Closed-form bounds for a benzenoid C₃₀H₁₈ hydrocarbon of seven rings in the Hubbard model

The molecule is C₃₀H₁₈, with the SMILES c1ccc2c(c1)ccc1c3ccc4ccccc4c3c3c4ccccc4ccc3c21. Its 30 carbons, numbered in that order, have one π orbital each, and the 36 bonds are 1–2–3–4–5–6, 7–8–…–30, 1–6, 4–30, 5–7, 9–30, 10–19, 13–18, 20–29 and 21–26. The Hamiltonian is H = −t Σ hᵢⱼ + U Σ nᵢ↑nᵢ↓, where hᵢⱼ = Σσ (c†ᵢσ cⱼσ + h.c.) hops along a bond. Here t = 1 and U = 8, so energies are in units of t.

We bracket E₀, the lowest energy of this finite lattice model with 30 π electrons, from the bond graph and its spectrum. Working figures are rounded, while bounds come from interval arithmetic.

Bounds are rounded outwards (lower ones down, upper ones up), and working figures to the nearest. Gaps and percentages come from the printed bounds.

The graph is bipartite, with the 15 atoms 1, 3, 5, 8, 10, 12, 14, 16, 18, 20, 22, 24, 26, 28 and 30 on one sublattice and 15 on the other, so by Lieb's theorem the ground state has spin 0. Its adjacency matrix A has no zero eigenvalues, and the eigenvalues are ±x, where y = x² solves y¹⁵ − 36y¹⁴ + 576y¹³ − … − 1225 = 0. So x = 2.6277, 2.3069, 2.2589, 1.9310, 1.7031, 1.5607, 1.4478, 1.3551, 1.2364, 1.1159, 1, 0.8592, 0.7739, 0.5762 and 0.4802. Dropping the repulsion gives E₀ ≥ −2Σx ≥ −42.466.

At half filling the repulsion equals 4Σ(nᵢ − 1)². Give each atom all of its repulsion and half of each hop. Its d neighbours act as one orbital with hopping √d/2, so that star's lowest energy is 2 − √(4 + d). With 18 of degree 2 and 12 of degree 3, E₀ ≥ −18×0.4495 − 12×0.6458 = −15.8406.

Langer and Mattis's bound splits H − 60 by spin, into two copies of Tσ + 2Σsᵢ(nᵢσ − ½), where Tσ is one spin's hopping and sᵢ = 2nᵢ,−σ − 1 = ±1 is conserved. With s the diagonal matrix of those signs, each is at least −½tr√(A² + 4 − 2(As + sA)). Changing sign on one sublattice reverses only the last term, so by concavity it can be dropped:
E₀ ≥ 60 − tr√(A² + 4) ≈ 60 − 2(3.3022 + 3.0532 + 3.0171 + 2.7801 + 2.6269 + 2.5369 + 2.4690 + 2.4158 + 2.3513 + 2.2902 + 2.2361 + 2.1767 + 2.1445 + 2.0813 + 2.0568) = −15.0762, and the certified bound is E₀ ≥ −15.077.

Counting closed walks avoids the eigenvalues. From tr A² = 72, Jensen's inequality gives E₀ ≥ 60 − 30√(12/5 + 4) ≥ −15.895. The graph has 36 bonds, 54 two-bond paths, 84 three-bond paths, 12 three-armed stars and seven 6-cycles, so tr A⁴ = 2×36 + 4×54 = 288 and tr A⁶ = 2×36 + 12×54 + 6×84 + 12×12 + 12×7 = 1452. The Gauss rule with these moments of y = x² has nodes at the roots of 48y² − 317y + 300, 1.145 and 5.459, with weights 21.272 and 8.728. It can only overestimate √(y + 4), whose fourth derivative is negative, so E₀ ≥ −15.094, which recovers 98% of the 0.818 that Jensen lost.

For upper bounds, let the two spins fill the negative levels of −A with opposite staggered potentials ±Δ. At Δ = 3.7, with ω = √(x² + Δ²), each eigenvalue ±x contributes −x²/ω to the hopping energy and Δ/ω to the total staggered moment.

x | eigenvalues | ω | x²/ω | Δ/ω
2.6277 | 2 | 4.5382 | 1.5215 | 0.8153
2.3069 | 2 | 4.3603 | 1.2205 | 0.8486
2.2589 | 2 | 4.3350 | 1.1771 | 0.8535
1.9310 | 2 | 4.1736 | 0.8934 | 0.8865
1.7031 | 2 | 4.0731 | 0.7121 | 0.9084
1.5607 | 2 | 4.0157 | 0.6066 | 0.9214
1.4478 | 2 | 3.9732 | 0.5276 | 0.9312
1.3551 | 2 | 3.9403 | 0.4660 | 0.9390
1.2364 | 2 | 3.9011 | 0.3919 | 0.9485
1.1159 | 2 | 3.8646 | 0.3222 | 0.9574
1.0000 | 2 | 3.8328 | 0.2609 | 0.9654
0.8592 | 2 | 3.7985 | 0.1943 | 0.9741
0.7739 | 2 | 3.7801 | 0.1584 | 0.9788
0.5762 | 2 | 3.7446 | 0.0887 | 0.9881
0.4802 | 2 | 3.7310 | 0.0618 | 0.9917

The hopping energy is −17.2060, and the moment per atom is m = 0.92719. Each atom's double occupancy is (1 − mᵢ²)/4, and uneven moments only lower the total, so this spin-density wave's repulsion is at most 60(1 − m²) ≈ 8.4191, and E₀ ≤ −8.786. A self-consistent unrestricted determinant reaches −8.797, with |n↑ − n↓| = 0.94 (1, 2, 3, 6, 7, 8, 11, 12, 14, 15, 16, 17, 22, 23, 24, 25, 27, 28) and 0.91 (4, 5, 9, 10, 13, 18, 19, 20, 21, 26, 29, 30) on the atoms in brackets.

A product of singlets puts the six-electron ground state on the hexagons {1, 2, 3, 4, 5, 6}, {9, 10, 19, 20, 29, 30}, {13, 14, 15, 16, 17, 18} and {21, 22, 23, 24, 25, 26} (at most −2.0481 each) and the two-electron one on 7–8, 11–12 and 27–28 (4 − √20 = −0.4721 each). The other nine bonds average to zero, so E₀ ≤ −9.608.

With the product of singlets, −15.077 ≤ E₀ ≤ −9.608, a gap of 57% of that state's binding energy from separate atoms. Redoing the closed-form constructions at other U, with Δ retuned (to 0, the free determinant, for U ≤ 2), gives:

U | E₀ ≥ | ≤ spin-density wave | ≤ product of singlets | gap to the best of these
0.5 | −38.925 | −38.715 | −34.397 | 0.54%
1 | −35.785 | −34.965 | −31.089 | 2.3%
2 | −30.560 | −27.465 | −25.345 | 11%
4 | −23.185 | −16.507 | −17.160 | 35%
16 | −8.511 | −4.472 | −4.979 | 71%